The band edge of a layered potential

(a) A particle on the line has H = −d²/dx² + V (ħ²/2m = 1). V is periodic, and each period has layers of widths w = (1, 1/4, 1/2, 1/4, 1/2) and heights h = (0, 2, 1, 4, 1). Enclose the bottom E₀ of the spectrum.
(b) As in (a), with h = (0, 2, 1, 4, 3).
(c) As in (a), with h = (0, 2, 1, 4, 8).

Bounds are rounded outwards (lower ones down, upper ones up), the free gap is rounded down, and the rank-one test's sum is rounded up. Percentages come from the rounded numbers as printed.

(a) The bottom belongs to a periodic function, and H ≥ V + W′ − W² for any W. The mean of V is μ = (1/2 + 1/2 + 1 + 1/2)/(5/2) = 1, an upper bound. With W′ = μ − V, W passes the interfaces at 0, 1, 3/4, 3/4, 0, 0 plus a constant, so centring it gives E₀ ≥ 1 − (1/2)² = 3/4 = 0.75.

On one period −d²/dx² ≥ Δ(1 − |1⟩⟨1|), with Δ ≤ 4π²/(Σw)², the free gap, and |1⟩ the normalized constant. By Cauchy–Schwarz, H ≥ E if E < Δ and Σw/(h + Δ − E) ≤ Σw/Δ. Here 16π²/25 > 25/4 = Δ, and E = 13/16 passes the rank-one test: 16/87 + 4/119 + 8/103 + 4/151 + 8/103 ≤ 0.39936 ≤ 2/5. So E₀ ≥ 13/16 = 0.8125.

For an upper bound let g be periodic with mean zero and g″ = V − μ, so that ∫Vg = −∫g′². At depth t in each layer, the first-order correction is
  g = 11/160 + 19t/40 − t²/2: ∫g′² = 403/4800, ∫g² = 1607/76800
  g = 7/160 − 21t/40 + t²/2: ∫g′² = 793/19200, ∫g² = 149/614400
  g = −9/160 − 11t/40: ∫g′² = 121/3200, ∫g² = 1321/153600
  g = −31/160 − 11t/40 + 3t²/2: ∫g′² = 91/6400, ∫g² = 5969/614400
  g = 19t/40 − 27/160: ∫g′² = 361/3200, ∫g² = 553/153600
In all ∫g′² = 557/1920, ∫g² = 2647/61440 and ∫(V − μ)g² = 13/1536. So 1 + g gives E₀ ≤ 1 + (−557/1920 + 13/1536)/(5/2 + 2647/61440) = 19849/22321 < 0.8893.

So 0.8125 ≤ E₀ ≤ 0.8893, a gap of 69% of the depth below V's mean (0.111). Numerically (uncertified) E₀ ≈ 0.88852. On the same scale the lower bounds 0.7500 and 0.8125 miss it by 125% and 68%, and the upper bounds 1.0000 and 0.8893 by 100% and 0.70%.

(b) The mean of V is μ = (1/2 + 1/2 + 1 + 3/2)/(5/2) = 7/5, an upper bound. With W′ = μ − V, W passes the interfaces at 0, 7/5, 5/4, 29/20, 4/5, 0 plus a constant, so centring it gives E₀ ≥ 7/5 − (29/40)² = 1399/1600 > 0.8743.

Here 16π²/25 > 25/4 = Δ, and E = 11/10 passes the rank-one test: 20/103 + 5/143 + 10/123 + 5/183 + 10/163 ≤ 0.39912 ≤ 2/5. So E₀ ≥ 11/10 = 1.1.

At depth t in each layer, the first-order correction is
  g = −1/32 + 7t/8 − 7t²/10: ∫g′² = 931/4800, ∫g² = 13507/384000
  g = 23/160 − 21t/40 + 3t²/10: ∫g′² = 327/6400, ∫g² = 2093/1024000
  g = 1/32 − 3t/8 − t²/5: ∫g′² = 1099/9600, ∫g² = 4217/768000
  g = −33/160 − 23t/40 + 13t²/10: ∫g′² = 469/19200, ∫g² = 48679/3072000
  g = −43/160 + 3t/40 + 4t²/5: ∫g′² = 1339/9600, ∫g² = 14797/768000
In all ∫g′² = 67/128, ∫g² = 7969/102400 and ∫(V − μ)g² = 349/16000. So 1 + g gives E₀ ≤ 7/5 + (−67/128 + 349/16000)/(5/2 + 7969/102400) < 1.2055.

So 1.1000 ≤ E₀ ≤ 1.2055, a gap of 54% of the depth below V's mean (0.197). Numerically (uncertified) E₀ ≈ 1.20287. On the same scale the lower bounds 0.8743 and 1.1000 miss it by 167% and 52%, and the upper bounds 1.4000 and 1.2055 by 100% and 1.3%.

(c) The mean of V is μ = (1/2 + 1/2 + 1 + 4)/(5/2) = 12/5, an upper bound. With W′ = μ − V, W passes the interfaces at 0, 12/5, 5/2, 16/5, 14/5, 0 plus a constant, so centring it gives E₀ ≥ 12/5 − (8/5)² = −4/25 = −0.16, no better than min V.

Here 16π²/25 > 25/4 = Δ, and E = 17/12 passes the rank-one test: 6/29 + 3/82 + 3/35 + 3/106 + 3/77 ≤ 0.3965 ≤ 2/5. So E₀ ≥ 17/12 > 1.416.

At depth t in each layer, the first-order correction is
  g = −9/32 + 15t/8 − 6t²/5: ∫g′² = 1497/1600, ∫g² = 14289/128000
  g = 63/160 − 21t/40 − t²/5: ∫g′² = 1591/19200, ∫g² = 6827/256000
  g = 1/4 − 5t/8 − 7t²/10: ∫g′² = 4759/9600, ∫g² = 1019/96000
  g = −19/80 − 53t/40 + 4t²/5: ∫g′² = 6139/19200, ∫g² = 59887/1536000
  g = −83/160 − 37t/40 + 14t²/5: ∫g′² = 4219/9600, ∫g² = 35119/256000
In all ∫g′² = 291/128, ∫g² = 33289/102400 and ∫(V − μ)g² = 68757/128000. So 1 + (2/3)g gives E₀ ≤ 12/5 + (−97/48 + 22919/96000)/(5/2 + 33289/230400) < 1.727.

So 1.416 ≤ E₀ ≤ 1.727, a gap of 45% of the depth below V's mean (0.693). Numerically (uncertified) E₀ ≈ 1.7075. On the same scale the lower bounds −0.160 and 1.416 miss it by 269% and 42%, and the upper bounds 2.400 and 1.727 by 100% and 2.8%.